Stability against breakup of charges (−2, −1, −1, +4) of masses (3, 2, 2, 1) in a plane

Four point charges move in a continuous plane, with H = Σ pᵢ²/2mᵢ + Σᵢ<ⱼ qᵢqⱼ/rᵢⱼ and ħ = 1. Particles 1 to 4 have charges −2, −1, −1, +4 and masses 3, 2, 2, 1. E is the bottom of the spectrum, at zero total momentum, with identical particles symmetric in space. Labels such as 14 name groups of particles. Is there a bound state, and by how much?

All bounds are rounded outwards (lower ones down, upper ones up). Percentages come from the printed numbers and, except the first trial function's, are rounded down.

By the HVZ theorem the continuum starts at the lowest breakup into two fragments. A trial energy proves binding only against lower bounds on those. A fragment with no attraction counts as 0, and a pair with attraction −g/r and ν = 1/mᵢ + 1/mⱼ has −2g²/ν. Triples are bounded below by a verified local energy (Barta) or by their pairs. Upper bounds come from Gaussians or from their own breakups. Rounded outwards:
14: g = 8, ν = 4/3, energy −96
24, 34: g = 4, ν = 1.5, energy [−21.334, −21.333]
124, 134: [−106.869, −106.260], at least 10% below its pair 14
234: [−39.460, −39.363], at least 84% below its pair 24

The breakups, up to symmetry, are:
fragments | their charges | energy
124 + 3 | +1, −1 | [−106.869, −106.260]
14 + 23 | +2, −2 | −96
234 + 1 | +2, −2 | [−39.460, −39.363]
12 + 34 | −3, +3 | [−21.334, −21.333]
123 + 4 | −4, +4 | 0
The lowest is 124 + 3. If the lowest breakup has oppositely charged fragments, their 1/r tail binds them. Here every breakup is of that type. So the system is bound whatever a trial function gives.

A first trial function is exp(−Σ aᵢⱼrᵢⱼ²), with a₁₄ = 56, a₂₄ = a₃₄ = 2.2 and the rest zero. Its kinetic energy is Σaν ≈ (56 × 4/3 + 2 × 2.2 × 1.5) ≈ 81.3. Each ⟨1/r⟩ is √(2π/Ω), where Ω is the pair's resistance in a network of conductances aᵢⱼ: Ω₁₂ = Ω₁₃ = 0.4724, Ω₁₄ = 0.01786, Ω₂₃ = 0.9091, Ω₂₄ = Ω₃₄ = 0.4545. The potential energy is 4 × 3.647 − 8 × 18.76 + 2.629 − 8 × 3.718 ≈ −162.6. The total, about −81.3, is 24% short of −106.869.

Sums of such Gaussians, symmetrized and with every aᵢⱼ locally optimized as a random search adds terms, under a growing cap on their widths, give in ball arithmetic the upper bounds U. Margins are relative, and rounded down.
Gaussians | U | margin below −106.869 | below −106.260 (no proof) | seconds
1 | −86.8 | −18.8% | −18.4% | 0.02
3 | −106.1 | −0.720% | −0.151% | 0.07
8 | −110.6 | 3.49% | 4.08% | 0.2
20 | −111.348 | 4.19% | 4.78% | 0.9
60 | −111.490 | 4.32% | 4.92% | 2.5
200 | −111.500 | 4.33% | 4.93% | 11

U first passes −106.869 with eight Gaussians. The system is bound, by at least 4.63. A separate splitting of H into triples gives E ≥ −114.32, so the binding energy is at most 8.06.

In the last trial state (⟨1/r⟩ is rounded so as to raise the energy, and ⟨r⟩ is uncertified):
pairs | qᵢqⱼ | ⟨1/r⟩ | ⟨r⟩ | ⟨r⟩ of the pair alone
12, 13 | +2 | 7.1855 | 0.248 | –
14 | −8 | 23.812 | 0.0841 | 0.0833
23 | +1 | 4.6940 | 0.348 | –
24, 34 | −4 | 8.2426 | 0.247 | 0.188